Ground-state bootstrap of a tetrahedron of double wells

On the whole of ℝ⁴, with ħ = 1, H = ½(p_x² + p_y² + p_z² + p_w²) + V and
  V = −2(x² + y² + z² + w²) + (x⁴ + y⁴ + z⁴ + w⁴) − 0.25(xy + yz) + (xw + xz + yw + zw).
Bound the ground energy E₀ on both sides.

Bounds, including derived ones, are rounded outwards (lower ones down, upper ones up). Widths and growth factors come from the printed numbers.

Expanded, V = x⁴ + y⁴ + z⁴ + w⁴ − 2x² − 0.25xy + xz + xw − 2y² − 0.25yz + yw − 2z² + zw − 2w². The ground state is invariant under (x, y, z, w) → (−x, −y, −z, −w) and (x, z) → (z, x). The partial derivatives of V are
  V_x = 4x³ − 4x − 0.25y + z + w
  V_y = 4y³ − 0.25x − 4y − 0.25z + w
  V_z = 4z³ + x − 0.25y − 4z + w
  V_w = 4w³ + x + y + z − 4w
Stationarity, ⟨[H, O]⟩ = 0, gives
  O = xp_x: ⟨p_x²⟩ = 4⟨x⁴⟩ − 4⟨x²⟩ − 0.25⟨xy⟩ + ⟨xz⟩ + ⟨xw⟩
  O = yp_y: ⟨p_y²⟩ = 4⟨y⁴⟩ − 0.25⟨xy⟩ − 4⟨y²⟩ − 0.25⟨yz⟩ + ⟨yw⟩
  O = wp_w: ⟨p_w²⟩ = 4⟨w⁴⟩ + ⟨xw⟩ + ⟨yw⟩ + ⟨zw⟩ − 4⟨w²⟩
  O = xp_y − yp_x: −4⟨x³y⟩ + 4⟨xy³⟩ − 0.25⟨x²⟩ − 0.25⟨xz⟩ + ⟨xw⟩ + 0.25⟨y²⟩ − ⟨yz⟩ − ⟨yw⟩ = 0
  O = xp_w − wp_x: −4⟨x³w⟩ + 4⟨xw³⟩ + ⟨x²⟩ + ⟨xy⟩ + ⟨xz⟩ + 0.25⟨yw⟩ − ⟨zw⟩ − ⟨w²⟩ = 0
  O = yp_z − zp_y: −4⟨y³z⟩ + 4⟨yz³⟩ + ⟨xy⟩ + 0.25⟨xz⟩ − 0.25⟨y²⟩ + ⟨yw⟩ + 0.25⟨z²⟩ − ⟨zw⟩ = 0
So E₀ = ⟨ε⟩, with ε = 3x⁴ + 3y⁴ + 3z⁴ + 3w⁴ − 4x² − 0.5xy + 2xz + 2xw − 4y² − 0.5yz + 2yw − 4z² + 2zw − 4w².

Every state has ⟨O†O⟩ ≥ 0, and the ground state also has ⟨O†[H, O]⟩ ≥ 0, as O cannot lower its energy. For O = ∂_x + W, with a polynomial W, these are ⟨P⟩ ≥ 0 and ⟨N⟩ ≥ 0, where
  P = xV_x + W² − W_x, N = ½V_xx − 2WV_x + 0.5|∇W|², and likewise in the other variables.

From below:
  O = ∂_x + 0.7x − 0.2y + 0.3z + 0.4w: P₁ = 4x⁴ − 3.51x² − 0.53xy + 1.42xz + 1.56xw + 0.04y² − 0.12yz − 0.16yw + 0.09z² + 0.24zw + 0.16w² − 0.7
  O = ∂_y − 0.2x + y − 0.2z + 0.5w: P₂ = 4y⁴ + 0.04x² − 0.65xy + 0.08xz − 0.2xw − 3y² − 0.65yz + 2yw + 0.04z² − 0.2zw + 0.25w² − 1
  O = ∂_z + 0.3x − 0.2y + 0.7z + 0.4w: P₃ = 4z⁴ + 0.09x² − 0.12xy + 1.42xz + 0.24xw + 0.04y² − 0.53yz − 0.16yw − 3.51z² + 1.56zw + 0.16w² − 0.7
  O = ∂_w + 0.4x + 0.5y + 0.4z + 1.1w: P₄ = 4w⁴ + 0.16x² + 0.4xy + 0.32xz + 1.88xw + 0.25y² + 0.4yz + 2.1yw + 0.16z² + 1.88zw − 2.79w² − 1.1
  ε − 0.5P₁ − 0.5P₂ − 0.5P₃ − 0.5P₄ = x⁴ + y⁴ + z⁴ + w⁴ − 2.39x² − 0.05xy + 0.38xz + 0.26xw − 2.665y² − 0.05yz + 0.11yw − 2.39z² + 0.26zw − 2.89w² + 1.75
This is −5.8 plus a sum of squares, whose exact Gram blocks have sizes 10 and 2.
Hence E₀ ≥ −5.8.

From above:
  O = ∂_x + 2x + 0.2z + 0.2w: N₅ = −16x⁴ − 1.6x³z − 1.6x³w + 22x² + xy − 2.4xz − 2.4xw + 0.1yz + 0.1yw − 0.4z² − 0.8zw − 0.4w² + 0.04
  O = ∂_y + 2.2y + 0.1w: N₆ = −17.6y⁴ − 0.8y³w + 1.1xy + 0.05xw + 23.6y² + 1.1yz − 3.6yw + 0.05zw − 0.2w² + 0.425
  O = ∂_z + 0.2x + 2z + 0.2w: N₇ = −1.6xz³ − 16z⁴ − 1.6z³w − 0.4x² + 0.1xy − 2.4xz − 0.8xw + yz + 0.1yw + 22z² − 2.4zw − 0.4w² + 0.04
  O = ∂_w + 0.2x + 0.1y + 0.2z + 2w: N₈ = −1.6xw³ − 0.8yw³ − 1.6zw³ − 16w⁴ − 0.4x² − 0.6xy − 0.8xz − 2.4xw − 0.2y² − 0.6yz − 3.2yw − 0.4z² − 2.4zw + 22w² + 0.045
  −ε − 0.22N₅ − 0.18N₆ − 0.22N₇ − 0.23N₈ = 0.52x⁴ + 0.352x³z + 0.352x³w + 0.352xz³ + 0.368xw³ + 0.168y⁴ + 0.144y³w + 0.184yw³ + 0.52z⁴ + 0.352z³w + 0.368zw³ + 0.68w⁴ − 0.66x² + 0.198xy − 0.76xz − 0.753xw − 0.202y² + 0.198yz − 0.66yw − 0.66z² − 0.753zw − 0.848w² − 0.10445
This is −1.6 plus a sum of squares, whose exact Gram matrix has size 11.
Hence E₀ ≤ 1.6.

Give weight 1 to x, y, z and w and weight 2 to each momentum. Both conditions, for all O up to a total weight, and stationarity, for products of two such O, form a semidefinite program in the moments. Its least and greatest ⟨H⟩ bound E₀, and its duals are checked exactly. The width between the bounds is relative to the zero-point energy, E₀ − min V ≈ 5.73.

constraints | free moments | lower | upper | width | seconds
⟨V⟩ with position moments only | 29 | −7.1339 | none | — | 0.04
weight 2, without ⟨O†[H, O]⟩ ≥ 0 | 26 | −5.51 | none | — | 0.06
weight 2 (19 operators) | 26 | −5.51 | 1.23 | 1.2 | 0.1
weight 3 (55 operators) | 88 | −1.71 | 0.07 | 0.31 | 0.9
weight 4 (140 operators) | 228 | −1.421 | −0.90 | 0.091 | 20

Trial states give E₀ ≤ −1.25 (Hartree product) and E₀ ≤ −1.400 (26 oscillator states a variable).

With constraints left out at weight 3, each bound's distance from the opposite end of the best interval, [−1.421, −1.400], grows by the factor in brackets:

restriction | lower | upper
momenta appear in no product | −2.03 (×2.0) | 0.68 (×1.4)
no O above weight 2 mixes variables | −1.91 (×1.6) | 0.13 (×1.0)
no O above weight 2 mixes three variables | −1.72 (×1.0) | 0.07 (×1.0)
⟨O†[H, O]⟩ ≥ 0 only to weight 2, stationarity kept | −5.51 (×13) | 1.23 (×1.8)
no O of weight 3 acts on y | −2.66 (×4.1) | 0.39 (×1.2)

The same constraints bound other means. The further columns are uncertified.

mean of | certified at weight 3 | a loose optimum at weight 2, without ⟨O†[H, O]⟩ ≥ 0 | Hartree product state
x² | [0.47, 1.00] | 1.246 | 0.76
y² | [0.46, 1.10] | 1.36 | 1.00
w² | [0.47, 1.32] | 1.52 | 1.21
xy | [−0.17, 0.72] | 0.68 | 0.56
zw | [−0.83, 0.04] | −0.77 | −0.64
yw | [−1.1, 0.1] | −1.13 | −0.90
x⁴ | [0.68, 1.55] | 1.557 | 1.08
p_x² | [0.58, 1.37] | 0.36 | 0.92

The loose optimum has ⟨x⁴⟩/⟨x²⟩² = 1.00, while the true ratio is in [0.6, 7.1]. The covariance of x and y is in [−0.17, 0.72], which leaves its sign open. The harmonic approximation min V + ½Σω, with min V ≈ −7.134 and ω ≈ 2.91, 3.16, 3.54, 4.04, gives −0.309, which is provably too high.